Bose–Hubbard model on the kagome lattice at fixed chemical potential: moment bootstrap

Each site of the infinite kagome lattice (corner-sharing triangles) holds any number of bosons, n = b†b. A site has 4 neighbours.
H = −Σ_⟨ij⟩ (b_i†b_j + h.c.) + 2 Σ n_i(n_i − 1).
Bound e, the lowest energy per site over all particle numbers.

Bounds and proved ranges are rounded outwards (lower ends down, upper ends up). Gaps come from the rounded bounds.

For a first lower bound, dropping (b_i − b_j)†(b_i − b_j) ≥ 0 from every bond leaves 2n(n − 1) − 4n on each site. For n = 0, 1, 2, … this convex function starts 0, −4, −4, 0, so e ≥ −4.

Trial states give the upper bounds −2.609 from a mean-field product with ⟨n⟩ = 1.24 and |⟨b⟩| = 1.06; −2.646 from a product of clusters of 3 sites.

The bootstrap works with the moments of a large periodic lattice's ground state, which stays a ground state when averaged over the space group, complex conjugation and the global phase. Let 1 be a neighbour of site 0, and average over the choices. Then
e = 2⟨b†²b²⟩ − 4⟨b₀†b₁⟩.
Minimizing this under constraints that the ground state obeys gives a lower bound. For any operators O, the matrix ⟨O†O′⟩ is positive (positivity), and ⟨[H, O]⟩ = 0 (stationarity). As no O can lower the energy, the matrix G(O, O′) = ½⟨O†[H, O′] + O′†[H, O]⟩ is positive too (stability). For example,
G(b, b) = −4⟨b†²b²⟩ + 4⟨b₀†b₁⟩
G(b†, b†) = 8⟨n⟩ + 4⟨b†²b²⟩ − 4⟨b₀†b₁⟩
G(n, n) = 4⟨b₀†b₁⟩
G(b², b²) = −4⟨b†²b²⟩ − 8⟨b†³b³⟩ + 8⟨b₀†²b₀b₁⟩
G(b†b², b†b²) = −4⟨b†²b²⟩ − 12⟨b†³b³⟩ − 4⟨b†⁴b⁴⟩ + 8⟨b₀†²b₀b₁⟩ + 4⟨b₀†³b₀²b₁⟩
G(b†², b†²) = 8 + 64⟨n⟩ + 52⟨b†²b²⟩ + 8⟨b†³b³⟩ − 16⟨b₀†b₁⟩ − 8⟨b₀†²b₀b₁⟩
G(b, b†b²) = −4⟨b†²b²⟩ − 4⟨b†³b³⟩ + 4⟨b₀†²b₀b₁⟩

The first rung is positivity for the operators 1, b₀², b₀³, and b, b† and n on site 0 and its 4 neighbours. Later rungs add stationarity and stability, which grow with the moments in use, and these groups of operators with their adjoints (not counting any that the first rung has):
hops (8 operators): b_i†b_j, n_j on bonds at site 0
far (44 operators): b within three steps
two-step (28 operators): b_i†b_k for two-step paths that contain site 0, other than the hops
cubics (42 operators): b_i, n_i b_i, n_i b_j, b_i†b_j² on the hops' bonds
pairs (17 operators): b_i², b_i b_j there
quartics (25 operators): b_i†²b_i², b_i†²b_i b_j, n_i n_j there
integers: ⟨O†(n₀ − m)(n₀ − m − 1)O′⟩ is positive, for m = 0…3 and O of degree 2 or less
Each dual certificate is checked in interval arithmetic. Its residual is controlled by a priori bounds ⟨b†ᵏbᵏ⟩ ≤ 2.0, 2.0, 2.9, 4.4, … for k = 1, 2, …, which follow from G(bᵏ, bᵏ) ≥ 0.

Each row keeps the earlier constraints. Where there was a choice, the first column shows the gap that each candidate would leave, and the best was taken. Gaps to −2.646 are relative to the size of the best trial state's hopping energy, which is 4.56.
gap if added | added | moments | largest matrix | e ≥ | gap | seconds (other candidates excluded)
– | first rung | 9 | 6 | −4.501 | 41% | 0.03
– | stationarity and stability | 15 | 6 | −4.501 | 41% | 0.03
hops 8.6%, far 41%, two-step 13%, cubics 9.8%, pairs 41%, quartics 33%, integers 30% | hops | 58 | 14 | −3.036 | 8.6% | 0.06
far 8.6%, two-step 6.3%, cubics 5.9%, pairs 6.6%, quartics 5.5%, integers 8.6% | quartics | 154 | 39 | −2.895 | 5.5% | 0.1
far 5.4%, two-step 3.6%, cubics 5.0%, pairs 5.5%, integers 5.4% | two-step | 368 | 67 | −2.812 | 3.6% | 0.4
far 3.5%, cubics 3.2%, pairs 3.6%, integers 3.6% | cubics | 509 | 67 | −2.794 | 3.2% | 0.6
far 2.6%, pairs 3.2%, integers 3.2% | far | 848 | 67 | −2.765 | 2.6% | 2
pairs 2.6%, integers 2.6% | pairs | 848 | 67 | −2.765 | 2.6% | 3
– | integers | 861 | 67 | −2.765 | 2.6% | 4
The last rung has 104 stationarity equations. Its gap is 5.9%* without quartics, 4.8% without stability, 3.4% without cubics, 3.4% without two-step, 3.2% without far, 3.1% without hops, 2.7% without stationarity and still 2.6% without integers or without pairs. An asterisk means that the solver stalled short of the optimum, and the entry is the best that was certified with those constraints or some of them.

Some optimal moments of the first and last rungs follow. They are uncertified, and quantities at an optimum use their unrounded values. Extremizing a moment on the last rung, with the energy held below the best trial state's, proves a range for it. A dash marks a first-rung moment that isn't in e.
moment | first rung | last rung | proved range
⟨n⟩ | 1.50 | 1.26 | 1.16 to 1.34
⟨b†²b²⟩ | 0.75 | 0.94 | 0.77 to 1.07
⟨b₀†b₁⟩ | 1.50 | 1.16 | 1.04 to 1.22
⟨n₀n₁⟩ | – | 1.49 | 1.26 to 1.67
⟨b†³b³⟩ | – | 0.40 | 0.27 to 0.49
At the last optimum, G(b, b†b²)² ≤ G(b, b) G(b†b², b†b²) reads 0.906² ≤ 0.881 × 2.42. The density is strictly between 1 and 2, which excludes a Mott insulator of integer filling. Maximizing e under the same constraints, with no trial state, gives e ≤ −0.477. In all, −2.765 ≤ e ≤ −2.646. Fitted to the last rung's moments, the operator A ≈ b₀ + 0.45n₀b₀ − 0.34 Σ_j b_j + 0.02n₀ Σ_j b_j − 0.047 Σ_j n_j b_j has ⟨A†A⟩ = 0.0010 before rounding, against 1.3 for its first term alone, so its square is a nearly tight constraint.

With stationarity, stability, hops, quartics and two-step added, at other chemical potentials:
coefficient of Σ n | e ≥ | trial state's e | ⟨n⟩
2 | −0.83 | −0.71 | 0.46 to 0.83
1 | −1.69 | −1.53 | 0.71 to 1.11
−1 | −4.22 | −4.02 | 1.26 to 1.66
−2 | −5.88 | −5.66 | 1.53 to 1.92